Sturmian bounds for He₄H⁸⁺ as a piece of the face-centred cubic lattice

Nuclei 1–5, of charges 2, 2, 1, 2, 2, are fixed at (0,1,1), (1,0,1), (2,0,0), (3,0,1) and (4,1,1), in units of 0.8/√2. An electron in ℝ³, at distances r₁, …, r₅ from them, has H = −½Δ − 2/r₁ − 2/r₂ − 1/r₃ − 2/r₄ − 2/r₅ in atomic units. We enclose its ground energy E.

Bounds are rounded outwards (lower ones down, upper ones up), and the ratios Mv/v up for E's lower bound and down for its upper one. Gaps and percentages of −E come from the printed bounds.

The point group Cs makes the sites within {1,5} and {2,4} equivalent. The table gives the distances Rᵢⱼ, the potential of the other charges Zⱼ, and ⟨H⟩ (rounded up) in each nucleus's own 1s orbital. Distances, overlaps and matrices are shown rounded, but used unrounded.
site | to 1 | to 2 | to 3 | to 4 | to 5 | Σ Zⱼ/Rᵢⱼ | 1s energy
1 | 0 | 0.8 | 1.39 | 1.79 | 2.26 | 5.22 | −6.94
2 | 0.8 | 0 | 0.8 | 1.13 | 1.79 | 6.64 | −8.17
3 | 1.39 | 0.8 | 0 | 0.8 | 1.39 | 7.89 | −6.13
Site 2 gives E ≤ −8.17, and merging all 9 units of charge gives E ≥ −40.5.

In the inner product of −½Δ + k²/2, k/rᵢ = Σₙ Pᵢₙ/n, where Pᵢₙ projects on the n² Sturmians of shell n about site i (hydrogen orbitals, all with exponent k). So H ≥ −k²/2 exactly when K = Σ ZᵢPᵢₙ/n is at most k (Birman–Schwinger). Past shell N, replacing 1/n by 1/(N+1) raises K and gives a lower bound on E, while replacing it by 0 gives an upper bound. As Σₙ Pᵢₙ = 1, either leaves a finite matrix.

For N = 1, K ≤ 4.5 + ½Σ ZᵢPᵢ₁, and that sum's nonzero eigenvalues are those of Mᵢⱼ = S(Rᵢⱼ)Zⱼ, with the overlap S(R) = (1+kR)e^(−kR). For a positive v, the top one lies between the least and greatest (Mv)ᵢ/vᵢ (Collatz–Wielandt). At k = 5.7, S(0.8) = 0.058, S(1.13) = 0.012, S(1.39) = 0.0033 and the rest are under 0.0005. Here are M, with its columns summed over equivalent sites, and a v:
M | 1,5 | 2,4 | 3 | v | Mv/v
1 | 2.000 | 0.117 | 0.003 | 1 | 2.121
2 | 0.117 | 2.024 | 0.058 | 1 | 2.199
3 | 0.013 | 0.233 | 1 | 1 | 1.246
So K ≤ 4.5 + 2.199/2 ≤ 5.7, and E ≥ −16.245.
For the upper bound, K ≥ Σ ZᵢPᵢ₁. At k = 3, S(0.8) = 0.308, S(1.13) = 0.148, S(1.39) = 0.081, S(1.79) = 0.030 and S(2.26) = 0.0088. Here are M, with its columns summed over equivalent sites, and a v:
M | 1,5 | 2,4 | 3 | v | Mv/v
1 | 2.018 | 0.676 | 0.081 | 8 | 3.028
2 | 0.676 | 2.295 | 0.308 | 11 | 3.011
3 | 0.323 | 1.234 | 1 | 8 | 3.019
So K reaches 3.011 ≥ 3, and E ≤ −4.5.

More shells, with k tuned, give these bounds in interval arithmetic. Only functions invariant under Cs are needed, as the ground state is positive.
N | functions | tail 9/(N+1) | lower | upper | gap/(−E) | time
1 | 3 | 9/2 | −15.6 | −4.5 | 123% | 40 ms
2 | 14 | 3 | −10.8 | −6.3 | 50% | 30 ms
3 | 38 | 9/4 | −9.57 | −7.77 | 20% | 40 ms
4 | 80 | 9/5 | −9.26 | −8.53 | 8.1% | 60 ms
6 | 238 | 9/7 | −9.11 | −8.94 | 1.9% | 0.2 s
8 | 528 | 1 | −9.081 | −9.017 | 0.71% | 0.5 s
12 | 1664 | 9/13 | −9.066 | −9.046 | 0.22% | 5.7 s
From N = 8 to 12 the gap falls like N^−2.9. The upper bound passes site 2's −8.17 by N = 4. An uncertified Ritz calculation in 287 Gaussians gives −9.058.

A cut only misprices the weight beyond it. Here, uncertified, are the N = 12 trial state's weights ⟨Pᵢₙ⟩ in percent, the Gaussians' ⟨1/rᵢ⟩ = −∂E/∂Zᵢ, and the same derivative of the N = 2 lower bound.
site | n=1 | 2 | 3 | 4 | 5 | n>5 | ⟨1/rᵢ⟩ | at N=2
1 | 7.7 | 16.4 | 25.5 | 22.0 | 13.4 | 15.0 | 0.951 | 1.75
2 | 34.8 | 27.3 | 19.0 | 11.6 | 3.5 | 3.8 | 1.62 | 2.21
3 | 19.5 | 40.3 | 27.2 | 7.6 | 2.8 | 2.6 | 1.41 | 1.55
So ⟨−½Δ⟩ ≈ −9.058 + 4×0.951 + 4×1.62 + 1.41 ≈ 2.6. Cutting only some sites from 8 shells to 2 drops the lower bound from −9.081 to −9.956 for {1,5} (9.7% of −E), −9.415 for {2,4} (3.7%) and −9.135 for {3} (0.60%).

Changing the charge of {2,4}, at N = 8:
charge | E
0.5 | [−4.962, −4.914]
1 | [−6.169, −6.127]
1.5 | [−7.539, −7.495]
2 | [−9.081, −9.017]
2.5 | [−10.80, −10.68]
3 | [−12.71, −12.50]
E is concave in it, with slope −2⟨1/r₂⟩. So the chords from 2 to 1.5 and 2.5 prove 1.4 ≤ ⟨1/r₂⟩ ≤ 1.79.